Barta bounds for the 1sσ level of FO¹⁶⁺ at R = 0.25

An electron in ℝ³ has H = −½Δ − 9/r_A − 8/r_B in atomic units, with A and B fixed 0.25 apart. With ξ = (r_A+r_B)/0.25 and η = (r_B−r_A)/0.25, 1sσ is f(ξ)g(η), where f has no node and g has no node. We enclose its energy E without any integral.

Bounds are rounded outwards (lower ones down, upper ones up). Gaps come from the printed bounds.

The atomic ψ = exp(−9r_A) has Hψ/ψ = −81/2 − 8/r_B, which has no floor. With both cusps, exp(−9r_A − 8r_B) has Hψ/ψ = −145/2 − 72cos θ, where AB subtends θ at the electron, so −289/2 ≤ E ≤ −1/2.

For E = −32p², 2r_Ar_B(H−E) acts on fg as the sum of
X = −(ξ²−1)∂² − 2ξ∂ + p²(ξ²−1) − 4.25ξ and Y = −(1−η²)∂² + 2η∂ + p²(1−η²) − 0.25η.
X's lowest eigenvalue α and Y's lowest β grow with p and cancel at 1sσ, so α + β ≥ 0 at some p proves E ≥ −32p². By Barta's inequality they lie within the ranges of Xf/f and Yg/g for positive trial functions.

From below, take p = 1.565, t = (ξ−1)/(ξ+1) in [0,1), and f = (ξ+1)^(0.36) e^(−1.565ξ)h(t). Then Xf/f has the term (3.13×1.36 − 4.25)ξ ≥ 0.0068, and the rest is −1.4868 − 0.1296t − [t(1−t)²h″ + (1 − 7.54t + 0.28t²)h′]/h. Put h = exp(∫v dt) with v = 0.02. That makes the rest
−1.5068 + 0.0208t − 0.0048t² − 0.0004t³,
which runs from −1.5068 at t = 0 to −1.4912 at 1. Adding the ξ term's 0.0068, α ≥ −1.500.
Put g = exp(∫v dη) with v = 0.2 + 0.88η − 0.07η² − 0.12η³. Then Yg/g = 2.4492 − 0.25η − 2.4492η² − (1−η²)(0.92 + 0.212η + 0.3864η² − 0.1712η³ − 0.2063η⁴ + 0.0168η⁵ + 0.0144η⁶) + 2η(0.2 + 0.88η − 0.07η² − 0.12η³)
= 1.5292 − 0.062η − 0.1556η² + 0.2432η³ + 0.3527η⁴ − 0.188η⁵ − 0.2207η⁶ + 0.0168η⁷ + 0.0144η⁸,
whose turning and end values are 1.5100 at η = −1, 1.5016 at −0.77, 1.5344 at −0.16, 1.5011 at 0.43, 1.5420 at 0.90 and 1.5300 at 1. So β ≥ 1.501, α + β ≥ 0.001, and E ≥ −32(1.565)² ≥ −78.38. Here and below, coefficients are shown rounded, but each step and value uses the exact ones.

From above, take p = 1.556, and f = (ξ+1)^(0.365) e^(−1.556ξ)h(t). Then Xf/f has the term (3.112×1.365 − 4.25)ξ ≤ −0.00212, and the rest is −1.5009 − 0.1332t − [t(1−t)²h″ + (1 − 7.494t + 0.27t²)h′]/h. Put h = exp(∫v dt) with v = 0.018. That makes the rest
−1.5189 + 0.0013t − 0.0042t² − 0.0003t³,
whose turning and end values are −1.5189 at t = 0, −1.5188 at 0.16 and −1.5221 at 1. Adding the ξ term's −0.00212, α ≤ −1.520.
Put g = exp(∫v dη) with v = 0.187 + 0.879η − 0.075η² − 0.136η³. Then Yg/g = 2.4211 − 0.25η − 2.4211η² − (1−η²)(0.9140 + 0.1787η + 0.3366η² − 0.1827η³ − 0.2335η⁴ + 0.0204η⁵ + 0.0185η⁶) + 2η(0.187 + 0.879η − 0.075η² − 0.136η³)
= 1.5072 − 0.0547η − 0.0858η² + 0.2115η³ + 0.2981η⁴ − 0.2031η⁵ − 0.2520η⁶ + 0.0204η⁷ + 0.0185η⁸,
whose turning and end values are 1.5120 at η = −1, 1.5132 at −0.95, 1.5058 at −0.63, 1.5136 at −0.22, 1.4894 at 0.37, 1.5137 at 0.79 and 1.4600 at 1. So β ≤ 1.514, α + β ≤ −0.006, and E ≤ −32(1.556)² ≤ −77.47.

At p = 1.565, α's floor −1.500 becomes −1.61 without the coefficient 0.02. At p = 1.565, β's floor 1.501 becomes 1.13 without the coefficient 0.2, −0.25 without the coefficient 0.88, 1.37 without the coefficient −0.07 and 1.43 without the coefficient −0.12. Without (ξ+1)^(0.36), Xf/f would fall like −1.12ξ and give no bound.

Tuning p and the polynomials in the two exponents, of the listed degrees in t and η, gives these bounds on E. It starts from a fit to the finite-difference results below. The slack is how far the floors lie under α and β at the true p.
degrees | lower | upper | gap/(−E) | slack under α, β | time
0, 0 | −160 | −62 | 126% | 0.1, 2 | 5 ms
0, 1 | −145 | −68 | 99% | 0.1, 2 | 40 ms
1, 2 | −80.0 | −75.6 | 5.7% | 0.0005, 0.09 | 90 ms
1, 3 | −79.3 | −76.4 | 3.7% | 0.0005, 0.06 | 0.1 s
2, 4 | −78.14 | −77.64 | 0.64% | 9×10⁻⁶, 0.01 | 90 ms
3, 6 | −77.887 | −77.834 | 0.068% | <10⁻⁶, 0.001 | 0.1 s
4, 8 | −77.8641 | −77.8592 | 0.0063% | <10⁻⁶, 0.0001 | 0.1 s

Finite differences, uncertified, give E ≈ −77.8616 and α = −β ≈ −1.510. At degree 4, the best Yg/g touches its floor at −0.73 (weight 0.30), 0.43 (weight 0.53) and 1.00 (weight 0.17), the weights being the Lagrange multipliers of the search for the highest floor. As a distribution these have ⟨η⟩ = 0.18 and ⟨η²⟩ = 0.43, against the true 0.14 and 0.42.